Is there a gap in the truncated ν = 1/3 Haldane pseudopotential on a thin cylinder?

Spinless fermions fill an infinite row of Landau orbitals, at any filling, with H = Σ(nᵢnᵢ₊₂ + κqᵢ†qᵢ), qᵢ = cᵢ₊₁cᵢ₊₂ − λcᵢcᵢ₊₃, κ = 1 and λ = 2. Each nᵢnᵢ₊₂ is shared equally by the two four-site terms that contain it. In occupation numbers H = Σhᵢ, where hᵢ acts on 4 consecutive sites as 5P₁ + (1/2)P₂ + (3/2)P₃ + (9/2)P₄ + 6P₅, with orthogonal projectors on
P₁: |0110⟩ − 2|1001⟩
P₂: the span of |0101⟩, |1010⟩
P₃: the span of |0111⟩, |1110⟩
P₄: the span of |1011⟩, |1101⟩
P₅: |1111⟩
Bound Δ, the infimum of the positive spectrum over all finite defects and domain walls between zero-energy states.

All bounds are rounded outwards (lower ones down, upper ones up).

The moves conserve the count N(1). Up to period 3, the repeating pattern on which no term acts is 0.

Upper bounds. H maps a finite defect in such patterns only to other shapes and positions of it, and any positive level among these is at least Δ. A search of hundreds of defects for low levels gave these examples:
- …000 11 000… and …000 1001 000… form a closed class, which stays in place. On it H = [[1,−2], [−2,4]]. Here there is 1 zero mode, and the next level is 5.
- …000 11000011 000…, …000 100100011 000…, …000 110001001 000…, …000 1001001001 000… and …000 1000110001 000… form a closed class, which stays in place. On it H = [[2,−2,−2,0,0], [−2,5,0,−2,0], [−2,0,5,−2,0], [0,−2,−2,12,−2], [0,0,0,−2,1]]. Here there is 1 zero mode, and the next level is at most 0.7359, a root of x³ − 20x² + 93x − 58.
- …000 11000100011 000… belongs to a closed class of 8 shapes, which stays in place. Here there is 1 zero mode, and the next level is at most 0.6117, a root of x³ − 16x² + 65x − 34.

On 5 sites, h₁+h₂ splits the strings on which it acts into connected classes:
00101 (and 1 more with this spectrum): 1/2
00110 01001 (and 1 more with this spectrum): [[1,−2], [−2,4]], eigenvalues 0, 5
00111 (and 1 more with this spectrum): 3/2
01010 (and 1 more with this spectrum): 1
01011 (and 1 more with this spectrum): 5
01101 10011 (and 1 more with this spectrum): [[11,−4], [−4,8]]/2, characteristic polynomial 2x² − 19x + 36, eigenvalues (19 − √73)/4, (19 + √73)/4
01110: 3
01111 (and 1 more with this spectrum): 15/2
10111 (and 1 more with this spectrum): 6
11011: 9
11111: 12

On 7 sites, h₁+h₂+h₃+h₄ has these lowest classes:
0000101 (and 3 more with this spectrum): 1/2
0000111 (and 5 more with this spectrum): 3/2
0001010 (and 2 more with this spectrum): 1
0001101 0010011 (and 1 more with this spectrum): [[11,−4], [−4,8]]/2, characteristic polynomial 2x² − 19x + 36, eigenvalues (19 − √73)/4, (19 + √73)/4
0001110 (and 2 more with this spectrum): 3
0010110 0011001 0100101 (and 1 more with this spectrum): [[12,−4,0], [−4,10,−4], [0,−4,9]]/2, characteristic polynomial 2x³ − 31x² + 143x − 186, eigenvalues 2.20, 5.23, 8.06
0011010 0100110 0101001 (and 1 more with this spectrum): [[6,−2,0], [−2,5,−2], [0,−2,5]], characteristic polynomial x³ − 16x² + 77x − 106, eigenvalues 2.37, 5.48, 8.14
0101010 (and 1 more with this spectrum): 2
0110001 1000110 1001001: [[1,0,−2], [0,1,−2], [−2,−2,8]], eigenvalues 0, 1, 9
0110101 1001101 1010011 (and 1 more with this spectrum): [[13,−4,0], [−4,19,−4], [0,−4,9]]/2, characteristic polynomial 8x³ − 164x² + 1006x − 1871, eigenvalues 3.61, 5.88, 11.0

Lower bounds. Let εₘ be the least nonzero level of m consecutive terms with open ends. Terms more than 3 apart commute, so their products are ≥ 0, and ‖h‖ ≤ 6. Squaring the block and adding its translates, as Knabe did, then gives Δ ≥ (mεₘ − 3² × 6)/(m − 3), which no length below makes positive. A semidefinite program also looks for a γ for which H² − γH splits into positive m-term pieces and positive distant products, so Δ ≥ γ.
m | largest matrix | εₘ ≥ | in the class of | unknowns in the program | γ | seconds
4 | 3 | 1/2 | 0000101 | 58 | fails (≈ −3.0) | 0.1
5 | 6 | 0.4119 | 01100011 | 138 | fails (≈ −3.0) | 0.2
6 | 6 | 0.4119 | 001100011 | 327 | fails (≈ −3.0) | 0.3
7 | 10 | 0.4119 | 0001100011 | 760 | fails (≈ −0.19) | 0.8
8 | 10 | 0.4119 | 00001100011 | 1756 | fails (≈ −0.19) | 3
9 | 20 | 0.4119 | 000001100011 | 4051 | fails (≈ −0.19) | 19

So Δ ≤ 0.6117, and none of these lower bounds is positive.